Ground-state phase diagram of the Ising model on the chain

The infinite chain has a site at every integer x, and R is the distance between two sites. Each site has a spin σ = ±1, and H = Σ J σᵢσⱼ, counting each pair once, with couplings labelled by symmetry class.

class | R² | example | pairs per site
1 | 1 | 0 to 1 | 1
5 | 25 | −4 to 1 | 1
6 | 36 | −4 to 2 | 1

Bound the ground-state energy per site, E₀, for all real J₁, J₅ and J₆.

With spatial averages C = ⟨σᵢσⱼ⟩, the energy per site is E = J₁C₁ + J₅C₅ + J₆C₆. An inequality that holds in every state of a small cluster can be averaged over all the cluster's symmetry images. That makes it a linear constraint on these moments in any configuration, periodic or not. Below, a, b, c, … are the values on a cluster's sites, in order, and brackets give the classes of their pairs.

On the straight row a at −5, b at 0, c at 1 [bc in class 1; ab in 5; ac in 6], ⟨(a−b+c)²⟩ = 3 − 2C₁ − 2C₅ + 2C₆ ≥ 1, as the sum is odd, so L₁ = 1 − C₁ − C₅ + C₆ ≥ 0.
On the sites of L₁, (a+b−c)² ≥ 1 gives L₂ = 1 − C₁ + C₅ − C₆ ≥ 0.
On the sites of L₁, (b+c−a)² ≥ 1 gives L₃ = 1 + C₁ − C₅ − C₆ ≥ 0.
On the sites of L₁, (a+b+c)² ≥ 1 gives L₄ = 1 + C₁ + C₅ + C₆ ≥ 0.
On the straight row a at 3, b at 2, c at 1, d at 0, e at −1, f at −2 [ab, bc, cd, de, ef in 1; fa in 5], one of a = b, b = c, c = d, d = e, e = f, f ≠ a must fail. Their failure rates obey 5(1 − C₁)/2 + (1 + C₅)/2 ≥ 1, or L₅ = 4 − 5C₁ + C₅ ≥ 0.
On the straight row a at 3, b at −2, c at −1, d at 0, e at 1, f at 2 [bc, cd, de, ef, fa in 1; ab in 5], one of a = b, b ≠ c, c ≠ d, d ≠ e, e ≠ f, f ≠ a must fail. Their failure rates obey (1 − C₅)/2 + 5(1 + C₁)/2 ≥ 1, or L₆ = 4 + 5C₁ − C₅ ≥ 0.

These enclose a polytope with 6 vertices. As E is linear, its least value at a vertex bounds E₀ from below.

vertex | k with Lₖ = 0 | C₁ | C₅ | C₆ | E
I | 1, 2, 3, 5 | 1 | 1 | 1 | J₁ + J₅ + J₆
II | 2, 3, 4, 6 | −1 | −1 | 1 | J₆ − J₁ − J₅
III | 1, 3, 6 | −3/5 | 1 | −3/5 | (5J₅ − 3J₁ − 3J₆)/5
IV | 2, 4, 5 | 3/5 | −1 | −3/5 | (3J₁ − 5J₅ − 3J₆)/5
V | 1, 4, 5 | 2/3 | −2/3 | −1 | (2J₁ − 2J₅ − 3J₆)/3
VI | 1, 4, 6 | −2/3 | 2/3 | −1 | (2J₅ − 2J₁ − 3J₆)/3

Periodic structures realize these:
I: σ = +1 everywhere.
II: σ = −1 only where x ≡ 0 mod 2 (2-site cell).
III: σ = −1 only where x ≡ 0, 2 mod 5 (5-site cell).
IV: σ = −1 only where x ≡ 0, 1, 2, 3, 4 mod 10 (10-site cell).
V: σ = −1 only where x ≡ 0, 1, 2, 3, 4, 5 mod 12 (12-site cell).
VI: σ = −1 only where x ≡ 0, 1, 3, 5, 8, 10 mod 12 (12-site cell).

As all 6 are realized, the bound is always exact. A realized vertex is a ground state wherever no adjacent vertex (in brackets) is lower:
I: J₁ + J₅ ≤ 0 (II), J₁ + J₆ ≤ 0 (III), J₁ + 5J₅ + 4J₆ ≤ 0 (IV), J₁ + 5J₅ + 6J₆ ≤ 0 (V).
II: J₁ + J₅ ≥ 0 (I), J₁ + 5J₅ ≥ 4J₆ (III), J₁ ≥ J₆ (IV), J₁ + 5J₅ ≥ 6J₆ (VI).
III: J₁ + J₆ ≥ 0 (I), 4J₆ ≥ J₁ + 5J₅ (II), J₁ + 5J₅ + 6J₆ ≤ 0 (VI).
IV: J₁ + 5J₅ + 4J₆ ≥ 0 (I), J₆ ≥ J₁ (II), J₁ + 5J₅ ≥ 6J₆ (V).
V: J₁ + 5J₅ + 6J₆ ≥ 0 (I), 6J₆ ≥ J₁ + 5J₅ (IV), J₅ ≥ J₁ (VI).
VI: 6J₆ ≥ J₁ + 5J₅ (II), J₁ + 5J₅ + 6J₆ ≥ 0 (III), J₁ ≥ J₅ (V).

The last table starts from the box in which each moment has its own range, and admits the Lₖ by cluster size. It counts the region's vertices and those that a structure realizes. The searches whose results were kept took 0.2 s.

inequalities | vertices | realized | relative volume
none | 8 | 2 | 3.21
up to 3 sites | 4 | 2 | 1.07
up to 6 sites | 6 | 6 | 1.00